Extending a lower bound as orbitals are added: 6 electrons in 6 orbitals of dimethylzinc with its Zn–C3 bond stretched to 5.00 Å

Dimethylzinc (C₂H₆Zn, SMILES C[Zn]C, with its heavy atoms numbered from the left), with its Zn–C3 bond stretched from 2.04 to 5.00 Å. Bond lengths in Å: C1–Zn 2.04; C3–H7, C3–H9 1.09. We keep 6 electrons in 6 localized RHF/def2-SVP orbitals, and freeze the other 42. Filled in the mean field: 1 = σ(C3–H7), 2 = σ(C3–H9), 3 = σ(Zn–C3). Empty: 4 = σ*(C1–Zn–C3), 5 = σ*(C3–H7), 6 = σ*(C3–H9).

Let a_p and b_p remove an up and a down electron from orbital p, and E_pq = a_p†a_q + b_p†b_q. Then H = Σ h_pq E_pq + ½ Σ (pq|rs) (E_pq E_rs − δ_qr E_ps) is defined by these rounded integrals, with h_pq = h_qp and (pq|rs) = (qp|rs) = (rs|pq). Any others are set to zero. That can drop small repulsion integrals. With that and the rounding, this H is only a model of the active space. Energies are in millihartree.
h11 = −2687, h22 = −2687, h33 = −1742, h44 = −1034, h55 = −1847, h66 = −1847, h12 = −144, h13 = −132, h14 = 67, h15 = −269, h16 = −50, h23 = −133, h24 = 67, h25 = −50, h26 = −269, h34 = −602, h35 = −31, h36 = −31, h45 = 26, h46 = 26, h56 = −2
(11|11) = 688, (11|22) = 401, (11|33) = 307, (11|44) = 193, (11|55) = 627, (11|66) = 413, (22|22) = 688, (22|33) = 307, (22|44) = 193, (22|55) = 413, (22|66) = 627, (33|33) = 322, (33|44) = 228, (33|55) = 311, (33|66) = 311, (44|44) = 284, (44|55) = 195, (44|66) = 195, (55|55) = 625, (55|66) = 425, (66|66) = 625
(12|12) = 16, (13|13) = 18, (14|14) = 10, (15|15) = 150, (16|16) = 20, (23|23) = 18, (24|24) = 10, (25|25) = 20, (26|26) = 150, (34|34) = 101, (35|35) = 17, (36|36) = 17, (56|56) = 21
(11|12) = 17, (11|13) = 27, (11|14) = −25, (11|24) = −20, (11|25) = 29, (11|26) = 90, (11|34) = 134, (11|35) = 29, (11|36) = −12, (11|46) = −21, (22|12) = 17, (22|14) = −20, (22|15) = 89, (22|16) = 29, (22|23) = 27, (22|24) = −25, (22|34) = 134, (22|35) = −12, (22|36) = 29, (22|45) = −21, (33|13) = 22, (33|15) = 60, (33|23) = 22, (33|26) = 60, (33|34) = 88, (33|56) = −14, (44|15) = 33, (44|26) = 33, (55|12) = 11, (55|13) = 21, (55|14) = −24, (55|23) = 11, (55|24) = −17, (55|25) = 21, (55|26) = 97, (55|34) = 138, (55|35) = 22, (55|46) = −18, (66|12) = 11, (66|13) = 11, (66|14) = −17, (66|15) = 97, (66|16) = 21, (66|23) = 21, (66|24) = −24, (66|34) = 138, (66|36) = 22, (66|45) = −18
(12|16) = 15, (12|25) = 15, (12|56) = 14, (13|14) = 11, (13|15) = 13, (13|34) = 16, (13|35) = 13, (15|26) = 39, (15|34) = 38, (15|45) = −11, (16|25) = 14, (16|56) = 17, (23|24) = 11, (23|26) = 13, (23|34) = 16, (23|36) = 13, (25|56) = 17, (26|34) = 38, (26|46) = −11, (35|45) = 11, (36|46) = 11

We have numbered the empty orbitals roughly in order of falling occupation, from a preliminary diagonalization of the whole active space. We begin with orbitals 1 to 5, dropping every term of H that has another, and then bring back orbital 6. H, E₀, the operators and the sums over orbitals always refer to the orbitals kept so far.

E₀ is the lowest energy of this finite-basis H for 6 electrons with total spin 0. ⟨H⟩ is linear in the moments γ_pq = ⟨E_pq⟩ and Γ(pq|rs) = ⟨E_pq E_rs⟩ − δ_qr γ_ps, the spin-free one- and two-electron reduced density matrices (RDMs). As H is real, we can take the state to be real, with γ_pq = γ_qp and Γ(pq|rs) = Γ(rs|pq) = Γ(qp|sr). Minimizing ⟨H⟩ over all values of the moments that meet a chosen set of necessary conditions is a semidefinite program, and gives a lower bound (the variational 2-RDM method, or bootstrap).

Our operators are the excitations E_pq, the triplet excitations M_pq = √6 b_p†a_q, the singlet pairs S_pq = b_q a_p + b_p a_q, the triplet pairs T_pq = √6 a_q a_p, the hole pairs S† and T†, and c_p = √2 a_p and c†. The square roots only clear fractions. Averaging a state over all directions of its spin leaves γ and Γ unchanged, so we always do so, for trial states too. Then γ and Γ determine the averages of our operators' products. Normal ordering gives
⟨E_pq†E_rs⟩ = δ_pr γ_qs + Γ(qp|rs)
⟨M_pq†M_rs⟩ = 3δ_pr γ_qs − Γ(qp|rs) − 2Γ(qs|rp)
⟨S_pq†S_rs⟩ = Γ(pr|qs) + Γ(ps|qr)
For holes, add 2δ_pq w_rs + 2δ_rs w_pq − δ_ps w_rq − δ_rq w_ps to each Γ(pq|rs), where w = δ − γ.

The N-representability conditions that we impose are:
- Sum rules, two for the number of electrons and one for the total spin: Σ γ_pp = 6, Σ_r Γ(pq|rr) = 5γ_pq and Σ_r Γ(pr|rq) = −γ_pq.
- Box bounds: 0 ≤ γ_pp ≤ 2, 0 ≤ Γ(pp|qq) ≤ 4, and any other γ is within ±1 and Γ within ±2.
- ⟨A†A⟩ ≥ 0 for each single operator A above.
- The square O†O has ⟨O†O⟩ ≥ 0 for every real combination O of the operators in a chosen basis, so that their moment matrix ⟨A†B⟩ is positive semidefinite. It has a block for each type of operator, and the constant 1 counts as type E. Complete blocks give the P (S, T), Q (S†, T†) and G (E, M) conditions.

This H is small enough to diagonalize, so we do that first. To make a trial state, we take the main kets of the exact lowest state, and optimize and round their amplitudes. This trial state, which we don't normalize, gives an upper bound. In its kets, pq creates the singlet pair a_p†b_q† + a_q†b_p†, and pp creates a_p†b_p†.
ψ = 500|11 22 33⟩ − 116|11 22 44⟩ − 44|22 33 55⟩ − 41|11 22 34⟩ + 16|11 24 33⟩ + 15|14 22 33⟩ − 14|11 23 44⟩ − 13|13 22 44⟩ − 11|15 22 34⟩ + 11|22 44 55⟩ + 6|11 22 35⟩ − 5|11 22 55⟩ − 5|11 25 33⟩ − 4|11 33 44⟩ − 4|11 33 55⟩ − 4|22 33 44⟩ + 4|22 34 55⟩ − 3|12 33 55⟩ + 3|15 22 33⟩ − 2|11 22 45⟩ − 2|13 22 55⟩ + 2|14 22 55⟩ − 2|15 22 44⟩ + |22 35 44⟩
Its energy is U ≈ −8620.360, and its correlation energy, counted from its first ket, is 42. The orbitals hold 1.98, 2.00, 1.88, 0.12 and 0.02 electrons. By the gap we mean U minus the lower bound, and by a gain or loss a rise or fall of the lower bound. We also solve with complete blocks beforehand, and use that bound and E₀ to judge our progress and decide when to stop.

We start with the operators that come nearest to annihilating ψ, those whose ⟨A†A⟩ in ψ is under 0.2 times its average over all states with this number and spin:
Block E: all but the constant, E11, E22, E33, E41, E42, E43, E51, E52 and E53
Block M: all but M31, M32, M34, M41, M42, M43, M51, M52, M53 and M54
Block S: all but S11, S12, S13, S22, S23 and S33
Block S†: all but S33†, S35†, S44†, S45† and S55†
Block T: all but T12, T13, T23 and T24
Block T†: all but T35† and T45†
Block c: c4, c5
Block c†: c1†, c2†, c3†
The bound is then −9440.

At each step we look for single operators or small groups that would rule out the current minimizer, and shortlist them, mainly by cheap estimates that use ψ. We try each candidate by solving again, and keep the one that raises the bound most per operator. Those that we show or work through are picked afterwards: the winner, and a sample that favours large gains and violations. Choices are made before rounding, and ties or very near ties are broken arbitrarily. Gains, losses and computed bounds follow from the rounded gaps, so a very small gain or loss shows as zero. Moments, matrix entries, weights and other diagnostics are each rounded from unrounded values, so they can disagree in the last digits, or show as zero when small. Numbers are computed in floating point unless they are called proved. Proved bounds are rounded outwards, and the windows between them come from the printed numbers, as do percentages. By the minimizer we mean the optimal moments, taken near their analytic centre if they aren't unique.

The dual solution is a certificate: it writes ⟨H⟩ as the bound plus nonnegative terms, such as weighted squares. A term's slack is its value in ψ, so the slacks add up to the gap and show where the bound, or ψ, falls short. In a tight certificate, an operator's square can therefore have a large weight only if the operator nearly annihilates ψ. A certificate's split into squares isn't unique, so squares that we quote in different places can come from different splits.

Step 1. The gap is 820. We try 39 candidates, and show 10.
Terms with most slack, taking at most one from each block: 150(2 + Γ(15|15)) has 274; 101(2 + Γ(34|34)) has 158.
(a) The minimizer has Γ(15|34) = −2 (−0.08 in ψ; coefficient 76 in ⟨H⟩, counting every term with this moment), Γ(15|15) = −2 (−0.17 in ψ; coefficient 150 in ⟨H⟩), γ11 = 2, γ44 = 0, γ55 = 0, Γ(15|43) = 0, Γ(15|51) = 0 and Γ(34|43) = 0. For O = E15 + E34 + E51,
⟨O†O⟩ = [γ55 + Γ(15|51)] + [γ44 + Γ(34|43)] + [γ11 + Γ(15|51)] + 2Γ(15|43) + 2Γ(15|15) + 2Γ(15|34) = 0.00 + 0.00 + 2.00 + 0.00 − 4.00 − 4.00 = −6.00, against 1.7 in ψ.
Adding E51 would constrain Γ(15|15), Γ(15|34) and γ14, whose box-bound terms have slack 274 + 146 + 9 = 429. It gains 468.
(b) The minimizer has Γ(35|35) = −2 (−0.02 in ψ; coefficient 17 in ⟨H⟩), γ33 = 2, Γ(33|55) = 0 and Γ(35|53) = 0. For O = M35 − 0.6 M53,
⟨O†O⟩ = [3γ55 − 2Γ(33|55) − Γ(35|53)] + 0.36[3γ33 − 2Γ(33|55) − Γ(35|53)] + 3.6Γ(35|35) = 0.00 + 2.16 − 7.20 = −5.04, against 2.0 in ψ.
Adding M53 would constrain Γ(15|34), Γ(35|35), Γ(22|35), γ35 and 2 more, whose box-bound terms have slack 146 + 34 + 7 + 7 + 10 = 204. It gains 136.
(c) The minimizer has Γ(34|34) = −2 (−0.43 in ψ; coefficient 101 in ⟨H⟩), Γ(33|33) = 2 and Γ(44|44) = 0. For O = S44 + 0.6 S33,
⟨O†O⟩ = 2Γ(44|44) + 0.72Γ(33|33) + 2.4Γ(34|34) = 0.00 + 1.44 − 4.80 = −3.36, against 0.52 in ψ.
Adding S33 would constrain Γ(34|34) and Γ(35|35), whose box-bound terms have slack 158 + 34 = 192. It gains 228.
Gains from other candidates: E41 → 74; M41 → 143; M42 → 91; S11 → 328; S13 → 46; S55† → 340; c5† → 36.
We keep E51, which moves an electron from σ(C3–H7) to σ*(C3–H7).

In tables, O combines the new operators, and perhaps some already in the basis, so that its square has a negative average at the minimizer.

Steps 2 to 12, showing only what we keep:
step | gap | add | O | ⟨O†O⟩ | in ψ | gain
2 | 352 | E43 | E34 + 0.7 E43 | −1.6 | 0.45 | 189
3 | 162.7 | S33 | S55 + 0.7 S33 | −4.2 | 1.8 | 59.2
4 | 103.5 | S22 | S55 + 0.6 S22 | −3.4 | 1.4 | 58.4
5 | 45.1 | S11 | S44 + 0.7 S11 | −3.5 | 2.1 | 28.2
6 | 16.85 | S55† | S11† + 0.1 S55† | −0.062 | 0.0011 | 5.53
7 | 11.32 | E11 | E34 − 0.9 E14 + 0.3 E43 + 0.2 E11 | −0.078 | 0.062 | 3.89
8 | 7.43 | E33 | E11 − E33 − E44 + 0.9 E55 + 0.4 E31 | −0.058 | 0.012 | 2.07
9 | 5.36 | S33†, S44† | S22† + S33† + 0.3 S44† | −0.14 | 0.015 | 2.09
10 | 3.27 | M53 | M55 − 0.5 M33 − 0.4 M44 − 0.06 M53 | −0.015 | 0.020 | 0.54
11 | 2.728 | T35† | T15† + 0.6 T34† + 0.2 T35† | −0.0092 | 0.0026 | 0.283
12 | 2.445 | T45† | T15† − 0.9 T34† + 0.07 T45† | −0.016 | 0.010 | 0.584

With 13 operators added, the gap is 1.861. We stop here, and accept this gap against the 0.925 that complete blocks would leave. We try removing each operator in turn, and drop 20 that add little. We keep these, with a gap of 1.922:
Complete blocks: T†
Block E: all but the constant, E22, E32, E41, E42, E52, E53 and E54
Block M: M11, M12, M13, M15, M21, M22, M24, M33, M44, M53
Block S: all but S12, S13, S23 and S25
Block S†: all but S35† and S45†

The sum-of-squares certificate for the conditions that we chose, rounded to rational numbers and verified in exact arithmetic, proves E₀ ≥ −8622.282.

With the trial state, we have proved −8622.282 ≤ E₀ ≤ −8620.359, a window of 1.923, or 4.6% of ψ's correlation energy. Our earlier diagonalization gave E₀ ≈ −8620.542, so the lower bound is off by 1.740 and the upper by 0.183.

Now bring back orbital 6, σ*(C3–H9). That can lower E₀, so the last lower bound need not hold.

As before, we first diagonalize H, solve with complete blocks, and make a trial state:
ψ = 200|11 22 33⟩ − 44|11 22 44⟩ − 17|11 33 66⟩ − 17|22 33 55⟩ − 16|11 22 34⟩ + 6|11 24 33⟩ + 6|14 22 33⟩ − 5|11 23 44⟩ − 5|13 22 44⟩ − 4|11 26 34⟩ + 4|11 44 66⟩ − 4|15 22 34⟩ + 4|22 44 55⟩ + 2|11 22 35⟩ + 2|11 22 36⟩ − 2|11 22 55⟩ − 2|11 22 66⟩ − 2|11 25 33⟩ − 2|11 33 44⟩ + 2|12 33 56⟩ − 2|16 22 33⟩ − 2|22 33 44⟩ − 2|22 33 66⟩ + 2|33 55 66⟩ − |11 33 55⟩ + |11 34 66⟩ − |12 33 66⟩ − |15 26 33⟩ + |15 26 44⟩ + |22 34 55⟩
Its energy is U ≈ −8637.296, and its correlation energy, counted from its first ket, is 59. The orbitals hold 1.98, 1.98, 1.89, 0.11, 0.02 and 0.02 electrons.

With the basis that we have, the bound is −12198.

No operator in the basis acts on the new orbital yet. So for as long as box bounds account for over 30% of the gap, we try whole classes of operators that do, and keep the class that gains most per operator if it closes at least a fifth of the gap. The gap is 3561.
Slack in each block or other part of the certificate, leaving out any that rounds to zero: box bounds 3539, single operators 5, E 7, M 1, S 2, S† 6, T† 1.
Terms with most slack: 150(2 + Γ(26|26)) has 275; 117(2 − Γ(26|66)) has 233; 117(2 − Γ(22|26)) has 232.
The off-diagonal moments that lower the minimizer's energy most, relative to ψ, are Γ(26|55) = −2 (0.00 in ψ; coefficient 194 in ⟨H⟩), Γ(11|26) = −2 (0.01 in ψ; coefficient 180 in ⟨H⟩) and Γ(26|26) = −2 (−0.17 in ψ; coefficient 150 in ⟨H⟩).
add | gain
E16, E26, E36, E46, E56 | 1916
E16, E26, E36, E46, E56, E61, E62, E63, E64, E65, E66 | 3345
E61, E62, E63, E64, E65 | 1928
M16, M26, M36, M46, M56 | 1227
M16, M26, M36, M46, M56, M61, M62, M63, M64, M65, M66 | 2529
M61, M62, M63, M64, M65 | 1253
S16, S26, S36, S46, S56, S66 | 1804
S16†, S26†, S36†, S46†, S56†, S66† | 2202
T16, T26, T36, T46, T56 | 2
T16†, T26†, T36†, T46†, T56† | 170
We keep E61, E62, E63, E64 and E65.

The gap is 1633.
Off the diagonal, the energy is lowered most by γ34 = 0.25 (−0.11 in ψ; coefficient −1204 in ⟨H⟩), Γ(11|26) = −1.78 (0.01 in ψ; coefficient 180 in ⟨H⟩) and Γ(26|26) = −2 (−0.17 in ψ; coefficient 150 in ⟨H⟩).
add | gain
E16, E26, E36, E46, E56 | 1218
E16, E26, E36, E46, E56, E66 | 1417
M16, M26, M36, M46, M56 | 777
M16, M26, M36, M46, M56, M61, M62, M63, M64, M65, M66 | 1342
M61, M62, M63, M64, M65 | 550
S16, S26, S36, S46, S56, S66 | 1126
S16†, S26†, S36†, S46†, S56†, S66† | 1380
T16, T26, T36, T46, T56 | 13
T16†, T26†, T36†, T46†, T56† | 277
We keep E16, E26, E36, E46 and E56.

The gap is 415.
Terms with most slack: the square of E23 + 0.58 E63 + 0.57 E16 − 0.46 E26 + … with weight 83 has 116; 44(2 + Γ(22|36)) has 89.
Off the diagonal, the energy is lowered most by Γ(22|36) = −2 (0.04 in ψ; coefficient 58 in ⟨H⟩), Γ(16|22) = −2 (−0.04 in ψ; coefficient 58 in ⟨H⟩) and Γ(34|66) = −0.34 (0.00 in ψ; coefficient 276 in ⟨H⟩).
add | gain
E66 | 199
M16, M26, M36, M46, M56 | 351
M16, M26, M36, M46, M56, M61, M62, M63, M64, M65, M66 | 367
M61, M62, M63, M64, M65 | 199
S16, S26, S36, S46, S56, S66 | 297
S16†, S26†, S36†, S46†, S56†, S66† | 376
T16, T26, T36, T46, T56 | 13
T16†, T26†, T36†, T46†, T56† | 226
We keep E66, which counts the electrons in σ*(C3–H9).

Step 1. The gap is 215.9. We try 29 candidates, and show 7.
(a) The minimizer has Γ(11|46) = 0.73 (−0.01 in ψ; coefficient −42 in ⟨H⟩) and Γ(11|36) = 0.35 (0.04 in ψ; coefficient −24 in ⟨H⟩). For A = E36, B = E11, C = E46 and D = 1,
⟨A†A⟩ = γ66 + Γ(36|63) = 0.16
⟨A†B⟩ = Γ(11|36) = 0.35, ⟨B†B⟩ = γ11 + Γ(11|11) = 3.70
⟨A†C⟩ = Γ(36|64) = −0.01, ⟨B†C⟩ = Γ(11|46) = 0.73, ⟨C†C⟩ = γ66 + Γ(46|64) = 0.36
⟨A†D⟩ = γ36 = −0.18, ⟨B†D⟩ = γ11 = 1.87, ⟨C†D⟩ = γ46 = 0.01, ⟨D†D⟩ = 1
So O = A − 0.8B + 0.8C + 1.2D has ⟨O†O⟩ = −1.3, against 0.17 in ψ.
Adding the constant gains 180.9.
(b) The minimizer has Γ(22|36) = −1.80 (0.04 in ψ; coefficient 58 in ⟨H⟩), γ11 = 1.87, γ22 = 1.76, γ66 = 0.24, Γ(11|11) = 1.82, Γ(11|22) = 3.44, Γ(11|36) = 0.35, Γ(22|22) = 1.53 and Γ(36|63) = −0.08. For O = E36 + 0.8 E22 − 0.6 E11,
⟨O†O⟩ = [γ66 + Γ(36|63)] + 0.64[γ22 + Γ(22|22)] + 0.36[γ11 + Γ(11|11)] + 1.6Γ(22|36) − 1.2Γ(11|36) − 0.96Γ(11|22) = 0.16 + 2.11 + 1.33 − 2.88 − 0.42 − 3.30 = −3.00, against 0.21 in ψ.
Adding E22 gains 180.9.
Gains from other candidates: S26† → 162.7; S66† → 21.9; T23 and T26 → 21.2; T26† → 79.1; T46† → 11.2.
We keep the constant.

Step 2. The gap is 35.0. We try 31 candidates, and show 10.
Terms with most slack: the square of E26 + 0.29 E23 + 0.29 E15 − 0.58 + … with weight 299 has 12; the square of M26 with weight 61 has 2.6.
(a) The minimizer has Γ(36|45) = 0.102 (0.00 in ψ; coefficient 0 in ⟨H⟩), γ44 = 0.15, γ66 = 0.039, Γ(36|63) = −0.009 and Γ(45|54) = −0.01. For O = E36 − 0.6 E54,
⟨O†O⟩ = [γ66 + Γ(36|63)] + 0.36[γ44 + Γ(45|54)] − 1.2Γ(36|45) = 0.030 + 0.050 − 0.122 = −0.042, against 0.043 in ψ.
Adding E54 gains 0.1.
(b) The minimizer has Γ(26|26) = −0.38 (−0.17 in ψ; coefficient 150 in ⟨H⟩), Γ(22|22) = 1.920 (1.98 in ψ), γ22 = 1.959 and Γ(66|66) = 0.00. For O = S22† + 0.2 S66†,
⟨O†O⟩ = [4 − 4γ22 + 2Γ(22|22)] + 0.04[4 − 4γ66 + 2Γ(66|66)] + 0.8Γ(26|26) = 0.004 + 0.154 − 0.304 = −0.146, against 0.054 in ψ.
Adding S66† gains 12.2.
Gains from other candidates: E32 → 4.6; M26 and M62 → 13.6; M36 → 0.3; S46 → 0.3; S66 → 10.9; S36† → 2.3; S45† → 0.1; T24, T34 and T56 → 0.0.
We keep S66†, which puts a singlet pair into σ*(C3–H9). To see why S22† and S66† go together, note that S22†|11 33 66⟩ = S66†|11 22 33⟩. These kets have amplitudes −17 and 200 in ψ, so they cancel in S22† + 0.085 S66†. Its square averages to 0.00075 in ψ, against 0.029 for S22† alone. The new certificate has S66† in the square of S22† + 0.24 S11† + 0.13 S66† + 0.13 S33† + …, with weight 108, and its cross terms with S66† supply 58 of the coefficient 150 of Γ(26|26) in ⟨H⟩.

Step 3. The gap is 22.82. We try 31 candidates, and show 10.
Terms with most slack: the square of E26 + 0.77 E23 + 0.72 E15 + 0.45 E34 + … with weight 108 has 6; the square of S22† + 0.47 S11† + 0.31 S33† − 0.15 S25† + … with weight 77 has 1.4.
(a) The minimizer has Γ(23|26) = −0.16 (0.00 in ψ; coefficient 26 in ⟨H⟩), γ22 = 1.962, γ33 = 1.86, γ66 = 0.03, Γ(22|22) = 1.96, Γ(33|66) = 0.03 and Γ(36|63) = 0.00. For O = S22† + 0.9 S36†,
⟨O†O⟩ = [4 − 4γ22 + 2Γ(22|22)] + 0.81[2 − γ33 − γ66 + Γ(33|66) + Γ(36|63)] + 3.6Γ(23|26) = 0.07 + 0.11 − 0.58 = −0.40, against 0.12 in ψ.
Adding S36† gains 3.16.
(b) The minimizer has γ22 = 1.962 (1.980 in ψ) and Γ(11|22) = 3.891 (3.922 in ψ). For A = M22, B = M11, C = M12 and D = M32,
⟨A†A⟩ = 3γ22 − 3Γ(22|22) = 0.020
⟨A†B⟩ = −Γ(11|22) − 2Γ(12|21) = 0.013, ⟨B†B⟩ = 3γ11 − 3Γ(11|11) = 0.021
⟨A†C⟩ = −3Γ(12|22) = −0.002, ⟨B†C⟩ = 3γ12 − 3Γ(11|12) = 0.014, ⟨C†C⟩ = 3γ22 − 2Γ(11|22) − Γ(12|21) = 0.056
⟨A†D⟩ = −3Γ(22|23) = −0.085, ⟨B†D⟩ = −Γ(11|23) − 2Γ(12|31) = −0.002, ⟨C†D⟩ = −Γ(12|23) − 2Γ(13|22) = −0.066, ⟨D†D⟩ = 3γ22 − 2Γ(22|33) − Γ(23|32) = 0.40
So O = A − 0.6B + 0.4C + 0.3D has ⟨O†O⟩ = −0.018, against 0.030 in ψ.
Adding M32 gains 0.45.
Gains from other candidates: E32 → 3.90; M26 and M32 → 3.81; M26, M32 and M62 → 7.30; M26 and M62 → 4.43; M51 → 0.57; M66 → 1.40; S66 → 2.33; S26† → 0.22.
We keep E32, which moves an electron from σ(C3–H9) to σ(Zn–C3).

Step 4. The gap is 18.92. We try 32 candidates, and show 9.
Slack by part: single operators 0.4, E 12.8, M 1.8, S 0.9, S† 2.2, T† 0.8.
Off the diagonal, the energy is lowered most by Γ(26|26) = −0.23 (−0.17 in ψ; coefficient 150 in ⟨H⟩), γ15 = 0.018 (0.006 in ψ; coefficient −538 in ⟨H⟩), Γ(15|15) = −0.21 (−0.17 in ψ; coefficient 150 in ⟨H⟩) and γ23 = 0.033 (0.015 in ψ; coefficient −266 in ⟨H⟩).
add | O | ⟨O†O⟩ | in ψ | gain
M26, M51, M62 | M26 + 0.8 M15 − 0.2 M51 − 0.2 M62 | −0.29 | 0.16 | 6.86
M26, M62 | M26 + 0.6 M15 − 0.2 M62 | −0.13 | 0.094 | 4.90
M32 | M22 − 0.7 M33 − 0.5 M44 + 0.4 M32 | −0.038 | 0.027 | 1.04
M65 | M65 + 0.7 M21 + 0.6 M33 + 0.4 M12 | −0.044 | 0.081 | 0.69
S66 | S66 + 0.1 S22 | −0.046 | 0.0021 | 2.27
S26† | S24† + 0.6 S26† + 0.5 S12† + 0.05 S44† | −0.019 | 0.018 | 0.31
S35† | S24† + S25† + 0.6 S34† + 0.5 S15† + 0.5 S35† | −0.012 | 0.045 | 0.05
S36† | S24† − 0.4 S36† + 0.05 S44† | −0.018 | 0.025 | 0.77
S56† | S12† + 0.1 S56† | −0.024 | 0.011 | 1.20
We keep M26 and M62. Note that M26|11 33 66⟩ = −M62|11 22 33⟩. These kets have amplitudes −17 and 200 in ψ, so they cancel in M26 − 0.085 M62. Its square averages to 0.0011 in ψ, against 0.044 for M26 alone. The new certificate has M62 in the square of M26 + 0.35 M15 − 0.12 M62 − 0.09 M33 + …, with weight 91, and its cross terms with M62 supply 63 of the coefficient 150 of Γ(26|26) in ⟨H⟩.

Step 5. The gap is 14.02. We try 29 candidates, and show 6.
Terms with most slack: the square of E15 + 0.71 E26 − 0.5 E25 − 0.4 E65 + … with weight 110 has 1.8; the square of M26 + 0.38 M15 − 0.16 M33 − 0.12 M62 + … with weight 85 has 1.4; the square of S11† + 0.84 S33† + 0.62 S24† + 0.46 S22† + … with weight 23 has 0.9.
Off the diagonal, the energy is lowered most by γ15 = 0.020 (0.006 in ψ; coefficient −538 in ⟨H⟩), Γ(15|15) = −0.21 (−0.17 in ψ; coefficient 150 in ⟨H⟩) and Γ(26|26) = −0.196 (−0.167 in ψ; coefficient 150 in ⟨H⟩).
add | O | ⟨O†O⟩ | in ψ | gain
M32 | M22 − 0.9 M33 − 0.7 M44 + 0.3 M32 | −0.016 | 0.022 | 0.26
M51 | M15 + 0.9 M26 − 0.14 M62 − 0.1 M51 | −0.089 | 0.019 | 1.96
S36 | S36 − 0.9 S35 | −0.042 | 0.028 | 0.45
S66 | S66 + 0.8 S34 + 0.1 S22 + 0.1 S33 | −0.065 | 0.013 | 0.50
S16† | S24† + 0.8 S16† − 0.7 S34† − 0.6 S13† − 0.5 S33† − 0.04 S66† | −0.014 | 0.035 | 0.15
T15, T26 | T15 + 0.9 T26 | −0.025 | 0.0022 | 0.54
We keep M51, which moves an electron from σ(C3–H7) to σ*(C3–H7) and flips its spin. Note that M15|22 33 55⟩ = −M51|11 22 33⟩. These kets have amplitudes −17 and 200 in ψ, so they cancel in M15 − 0.085 M51. Its square averages to 0.00094 in ψ, against 0.043 for M15 alone. The new certificate has M51 in the square of M26 + 0.48 M15 − 0.18 M33 − 0.06 M51 + …, with weight 68, and its cross terms with M51 supply 15 of the coefficient 28 of Γ(16|25) in ⟨H⟩.

Step 6. The gap is 12.06. We try 30 candidates, and show 9.
Slack by part: single operators 0.5, E 7.7, M 1.0, S 1.1, S† 1.4, T† 0.4.
add | O | ⟨O†O⟩ | in ψ | gain
M32 | M22 − 0.6 M33 − 0.4 M44 + 0.3 M32 | −0.014 | 0.018 | 0.23
M55 | M55 + 0.4 M11 − 0.03 M53 | −0.0079 | 0.0075 | 1.05
M65 | M33 + 0.6 M44 + 0.5 M65 + 0.4 M21 + 0.3 M12 | −0.0093 | 0.030 | 0.15
M66 | M66 + 0.7 M22 | −0.011 | 0.0077 | 1.05
S36 | S36 − 0.8 S35 − 0.4 S24 | −0.067 | 0.035 | 0.45
S56 | S56 − 0.6 S34 | −0.037 | 0.014 | 0.10
S26† | S24† + S26† + 0.7 S15† + 0.4 S14† + 0.06 S44† | −0.013 | 0.025 | 0.11
T15, T26 | T15 + T26 | −0.025 | 0.0025 | 0.50
T26†, T46† | T26† + 0.5 T15† + 0.05 T46† | −0.016 | 0.010 | 0.82
We keep M55, which flips the spin in σ*(C3–H7).

Steps 7 to 12, showing only what we keep:
step | gap | add | O | ⟨O†O⟩ | in ψ | gain
7 | 11.01 | S66 | S66 + 0.8 S34 + 0.1 S22 + 0.1 S33 | −0.063 | 0.013 | 0.61
8 | 10.40 | T26† | T15† + 0.9 T26† + 0.2 T35† | −0.016 | 0.011 | 0.57
9 | 9.83 | S36 | S36 − 0.9 S35 | −0.051 | 0.028 | 0.69
10 | 9.14 | E42 | (no short one found with round coefficients and a sizeable violation) | – | – | 0.43
11 | 8.71 | E52 | E25 − 0.9 E35 + 0.5 E16 − 0.2 E66 + 0.06 E52 + 0.05 E11 | −0.0041 | 0.011 | 0.39
12 | 8.32 | T36† | T26† + 0.5 T34† + 0.2 T36† | −0.0060 | 0.0046 | 0.33

With 24 operators added, the gap is 7.99. We stop here, and accept this gap against the 4.59 that complete blocks would leave. We try removing each operator in turn, and drop 9 that add little. We keep these, with a gap of 8.46:
Block E: all but E22, E41, E53 and E54
Block M: M11, M12, M13, M15, M26, M33, M44, M51, M53, M55, M62
Block S: all but S12, S13, S15, S16, S23, S25, S26, S46 and S56
Block S†: all but S15†, S16†, S26†, S35†, S36†, S45†, S46† and S56†
Block T†: T15†, T23†, T25†, T26†, T34†, T35†, T36†, T45†

The sum-of-squares certificate for the conditions that we chose, rounded to rational numbers and verified in exact arithmetic, proves E₀ ≥ −8645.77. These are some of its main squares:
weight | operator | slack
418 | E26 + 0.14 E15 + 0.11 E62 − 0.1 E44 + … | 0.6
399 | E15 − 0.12 E11 + 0.1 E51 + 0.35 + … | 0.6
342 | E11 + 0.96 E55 + 0.58 E33 − 3.16 + … | 0.6
101 | E44 + 0.95 E33 − 0.45 E34 − 1.99 + … | 0.4
43 | S44 − 0.84 S34 + 0.16 S33 + 0.12 S14 + … | 0.3
Note that E26|11 33 66⟩ = E62|11 22 33⟩. These kets have amplitudes −17 and 200 in ψ, so they cancel in E26 + 0.085 E62. Its square averages to 0.0041 in ψ, against 0.018 for E26 alone.

With the trial state, we have proved −8645.77 ≤ E₀ ≤ −8637.29, a window of 8.48, or 14% of ψ's correlation energy. Our earlier diagonalization gave E₀ ≈ −8638.43, so the lower bound is off by 7.34 and the upper by 1.14.

Here is a summary, with the gaps that complete blocks would leave, alone and with the T1 and T2 conditions (⟨O†O + OO†⟩ ≥ 0 for every cubic O):
orbitals | operators kept | gap | with P, Q and G | with T1 and T2 too
5 | 62 | 1.922 | 0.925 | 0.183
6 | 77 | 8.46 | 4.59 | 1.211